Density inequalities against level counting for Nh

In atomic units and in the continuum, 113 electrons around a fixed charge 113 have H = Σ (pᵢ²/2 − 113/rᵢ) + Σ 1/rᵢⱼ, with 6328 pairs. Bound the lowest energy E.

Final and intermediate bounds are rounded outwards (lower ones down, upper ones up) unless marked ≈, with the constant K rounded down. Gaps come from the printed bounds.

1. No repulsion. The kinetic energy at density ρ is at least K∫ρ^(5/3) (Lieb–Thirring), with K = 2.23 (Frank, Hundertmark, Jex and Nam), and Kρ^(5/3) − Wρ ≥ −cW₊^(5/2) with c = 0.4(0.6/K)^(3/2). Here c ≤ 0.0559. Write 113/r = W + 113/0.42, so that W > 0 only for r < 0.42 and ∫W₊^(5/2) = (5π²/4)·113^(5/2)·√0.42 ≤ 1086000. Then E ≥ −0.0559·1086000 − 113·113/0.42 ≥ −91110.

2. Screening. By Lieb and Oxford, Σ 1/rᵢⱼ averages at least the Hartree energy D less 1.68∫ρ^(4/3). Since 1.68ρ^(4/3) ≤ 0.05ρ^(5/3) + 0.84²ρ/0.05, that costs 0.84²·113/0.05 ≤ 1595 and leaves K = 2.18, with c ≤ 0.0578. By convexity D ≥ ∫ρu/r − ½∫u′²dr for any u(r) with u(0) = 0.
Take u = 113 − 113(1 − x)² for x = r/0.38 below 1, and u = 113 beyond. Then (113 − u)/r = W, with W = 113(1 − x)²/r inside and W = 0 outside.
½∫u′²dr = (113²·4/3)/0.76 ≤ 22410 and ∫W₊^(5/2) = 4π·(512/693)·113^(5/2)·√0.38 ≤ 776900, so
E ≥ −0.0578·776900 − 22410 − 1595 ≥ −68910.
With u = 113 − 113/(1 + 4r)² the potential left over has rW = 113/(1 + 4r)².
½∫u′²dr = 2·113²·4/5 ≤ 20440 and ∫W₊^(5/2) = (35π²/32)·113^(5/2)/√4 ≤ 732700, so
E ≥ −0.0578·732700 − 20440 − 1595 ≥ −64390.

3. Counting levels instead. Without repulsion the electrons fill the shells −12769/(2n²) as 2, 8, 18, 32, 50, 3, and E ≥ −(12769/2)·(2 + 8/4 + 18/9 + 32/16 + 50/25 + 3/36) ≥ −64380.

4. A trial state. For this bound, take the filling 1s² 2p⁶ 2s² 3d¹⁰ 3s² 3p⁶ 4f¹⁴ 4s² 4p⁶ 4d¹⁰ 5g¹⁸ 5s² 5p⁶ 5d¹⁰ 5f¹⁴ 6h³, which needn't be the atom's own. Average over determinants and drop exchange. By Newton's theorem each pair repels by at most ⟨1/r⟩ of its later member, so each subshell sees a point charge Z* and can be hydrogenic. Within a nodeless one there is a further factor 1 − C(4n, 2n)/16ⁿ, at most 5/8 for 1s, 0.73 for 2p, 0.78 for 3d, 0.81 for 4f, 0.83 for 5g and 0.84 for 6h. Some combination of hydrogenic 4f and 5f is orthogonal to the 4f already chosen, and serves as 5f with energy at most −Z*²/50; likewise for 2s, 3s, 3p, 4s, 4p, 4d, 5s, 5p and 5d.
1s²: Z* = 113 − 5/16 = 112.6875, energy −2·112.6875²/2 ≤ −12698
2p⁶: Z* = 113 − 2 − 2.5·0.73 = 109.175, energy −6·109.175²/8 ≤ −8939
2s²: Z* = 113 − 8 − 0.5 = 104.5, energy −2·104.5²/8 ≤ −2730
3d¹⁰: Z* = 113 − 10 − 4.5·0.78 = 99.49, energy −10·99.49²/18 ≤ −5499
3s²: Z* = 113 − 20 − 0.5 = 92.5, energy −2·92.5²/18 ≤ −950
3p⁶: Z* = 113 − 22 − 2.5 = 88.5, energy −6·88.5²/18 ≤ −2610
4f¹⁴: Z* = 113 − 28 − 6.5·0.81 = 79.735, energy −14·79.735²/32 ≤ −2781
4s²: Z* = 113 − 42 − 0.5 = 70.5, energy −2·70.5²/32 ≤ −310
4p⁶: Z* = 113 − 44 − 2.5 = 66.5, energy −6·66.5²/32 ≤ −829
4d¹⁰: Z* = 113 − 50 − 4.5 = 58.5, energy −10·58.5²/32 ≤ −1069
5g¹⁸: Z* = 113 − 60 − 8.5·0.83 = 45.945, energy −18·45.945²/50 ≤ −759
5s²: Z* = 113 − 78 − 0.5 = 34.5, energy −2·34.5²/50 ≤ −47
5p⁶: Z* = 113 − 80 − 2.5 = 30.5, energy −6·30.5²/50 ≤ −111
5d¹⁰: Z* = 113 − 86 − 4.5 = 22.5, energy −10·22.5²/50 ≤ −101
5f¹⁴: Z* = 113 − 96 − 6.5 = 10.5, energy −14·10.5²/50 ≤ −30
6h³: Z* = 113 − 110 − 0.84 = 2.16, energy −3·2.16²/72 ≤ −0.19
The sum is −39463.19, and rounding up, E ≤ −39460.

Result: −64380 ≤ E ≤ −39460. Relative to the trial state's total binding, 39460, the gaps are 131% (Lieb–Thirring), 74.6% (quadratic screening), 63.2% (algebraic screening) and 63.2% (bare shells). A numerical mean field gives −41810 (uncertified), 22570 above the lower bound and 2350 below the upper. Steps 1 and 3 bound the same operator, and step 1 is 26730 lower. With its radius retuned it scales as 1/K, so the semiclassical K = 2.871 would give −91110·2.23/2.871 ≈ −70800. Screening wins back 26720, which is less than that loss of 26730.